From density inequalities to an energy bound: Es⁵⁺

The einsteinium ion Es⁵⁺ has 94 electrons and a fixed nucleus, with H = Σᵢ(−½∇ᵢ² − 99/rᵢ) + W (continuum, nonrelativistic, atomic units), where W sums 1/rᵢⱼ over 4371 pairs. A state with density ρ has kinetic energy T ≥ K∫ρ^(5/3) with K = 2.235 (Lieb–Thirring, with Frank, Hundertmark, Jex and Nam's constant), and ⟨W⟩ ≥ D(ρ) − C∫ρ^(4/3) with C = 1.68 (Lieb–Oxford), where D is the Hartree energy. Use them to bound Es⁵⁺'s lowest energy E.

Bounds are rounded outwards (lower ones down, upper ones up). Gaps and percentages come from the printed numbers.

The Hartree–Fock determinant [Rn] 5f⁸ ⁷F gives E ≤ −30539. It has T = 30539 against K∫ρ^(5/3) = 22748, and a repulsion 485 below its Hartree energy against the allowance C∫ρ^(4/3) = 1063 (ρ spherically averaged). So Lieb–Thirring gives away 7791, or 26% of T, and Lieb–Oxford 578.

Without W, Lieb–Thirring gives E ≥ −1.471 × 99² × 94^(1/3) ≥ −65553, where the exact shells give −99²(2/2 + 8/8 + 18/18 + 32/32 + 34/50) ≥ −45869. To keep W, use D(ρ) ≥ ∫Vρ − D(σ), which drops D(ρ − σ) ≥ 0. Here σ is a sum of Gaussians of charges q and radii a, with the potential V = Σq erf(r/a)/r. Then E ≥ 94μ − D(σ) + ∫min[Kρ^(5/3) − Cρ^(4/3) − (99/r − V + μ)ρ], minimized over ρ at each point. With (q, a) = (2.4, 0.01), (13.5, 0.049), (35.6, 0.16), (41, 0.5) and μ = −4.5, E ≥ −46179. That is still 310 below the bare shells.

Instead, apply Lieb–Thirring only to a share ε of T, just to tame the concave term, and keep the rest exact. As f(ρ) = εKρ^(5/3) − Cρ^(4/3) ≥ −C²ρ/(4εK), that costs about εT + 94C²/(4εK) = 30539ε + 29.7/ε, which suggests ε ≈ 0.031. The full bound is best at ε = 0.03, which leaves 94 electrons in h = −0.485∇² − 99/r + V − C²/(0.12K), a shift of about 10.5. Then (q, a) = (1.2, 0.0086), (5.2, 0.034), (15.3, 0.092), (36.9, 0.25), (34.1, 0.79) gives D(σ) ≤ 11713.95 (the unrounded sum of self-energies near 66.8, 317, 1015, 2173, 587 and cross terms near 201, 224, 200, 58.4, 915, 858, 253, 2391, 740, 1713) and, per electron, the lower bounds 1s² −4411.45, 2s² −781.89, 2p⁶ −757.73, 3s² −209.45, 3p⁶ −197.62, 3d¹⁰ −175.57, 4s² −63.31, 4p⁶ −57.79, 4d¹⁰ −47.50, 4f¹⁴ −33.21, 5s² −23.59, 5p⁶ −21.36, 5d¹⁰ −17.42, 6s² −13.80, 6p⁶ −13.22, 5f⁸ −12.83, so E ≥ −20265.78 − 11713.95 ≥ −31980.

A better line under f is a tangent to its convex envelope g, taken at the local value of σ: f(ρ) ≥ g(σ) + g′(σ)(ρ − σ). For ε = 0.045, g = f above ρ = (C/(2εK))³ = 583, where the determinant has about 24 electrons. Now h = −0.4775∇² − 99/r + V + g′(σ), with (q, a) = (0.15, 0.0045), (1.2, 0.01), (5.5, 0.036), (15.2, 0.094), (37.1, 0.25), (33.7, 0.79). The tables give its terms at a few radii (adding V's parts as rounded), and then its filled levels beside the unscreened ones.

r | σ | V | g′(σ)
0.01 | 105000 | 15 + 101 + 168 + 182 + 167 + 48 = 681 | 267
0.03 | 14000 | 5 + 40 + 140 + 176 + 167 + 48 = 576 | 43.4
0.1 | 1440 | 1 + 12 + 55 + 132 + 159 + 48 = 407 | −3.92
0.3 | 112 | 0.5 + 4.0 + 18.3 + 50.7 + 112.6 + 45.9 = 232.0 | −7.02
1 | 2.47 | 0.1 + 1.2 + 5.5 + 15.2 + 37.1 + 31.2 = 90.3 | −7.02
3 | under 0.001 | 0.05 + 0.40 + 1.83 + 5.07 + 12.37 + 11.23 = 30.95 | −7.02

subshell | electrons | −99²/(1.91n²) | determinant's orbital energy | level ≥
1s | 2 | −5131 | −4329 | −4242.11
2s | 2 | −1283 | −771 | −757.93
2p | 6 | −1283 | −747 | −736.91
3s | 2 | −570 | −204 | −202.58
3p | 6 | −570 | −192 | −191.98
3d | 10 | −570 | −170 | −171.78
4s | 2 | −321 | −56.8 | −58.86
4p | 6 | −321 | −51.1 | −53.70
4d | 10 | −321 | −40.5 | −43.89
4f | 14 | −321 | −25.7 | −30.08
5s | 2 | −205 | −15.0 | −19.80
5p | 6 | −205 | −12.6 | −17.68
5d | 10 | −205 | −8.28 | −13.86
6s | 2 | −143 | −3.92 | −10.20
6p | 6 | −143 | −3.09 | −9.65
5f | 8 | −205 | −3.32 | −9.33

With D(σ) ≤ 11849.33 (the unrounded sum of self-energies near 1.99, 57.4, 335, 981, 2196, 574 and cross terms near 18.5, 25.7, 27.3, 25.1, 7.22, 199, 218, 201, 57.8, 937, 912, 264, 2382, 727, 1703) and ∫[σg′(σ) − g(σ)] ≤ 407.72, E ≥ −19433.54 − 11849.33 − 407.72 ≥ −31691. Other shares, with σ refitted, give:

ε | constant shift: E ≥ | tangent: E ≥ | gain
0.01 | −33332 | −33323 | 9
0.02 | −32158 | −32080 | 78
0.09 | −33364 | −31915 | 1449
0.2 | −37724 | −32834 | 4890

Evaluating each step in the determinant splits the gap (uncertified):

step | constant, ε = 0.03 | tangent, ε = 0.045
Lieb–Oxford | 578 | 578
Lieb–Thirring on εT | 234 | 351
replacing f by a line | 608 | 207
D(ρ − σ) | 2 | 4
the rest (orbital relaxation, mesh and rounding) | 19 | 12

The pointwise, constant and tangent bounds miss the determinant by 51%, 4.7% and 3.8% of its energy. In the last, Lieb–Oxford causes 50% of the gap. The bound −31691 closes 92% of the bare shells' gap. Onsager's smearing, which needs no share of T, gives the best bound, E ≥ −31011. The pointwise, constant and tangent bounds took 0.4, 1 and 7 seconds, but the constant one started from the σ of Onsager's bound, which took 8.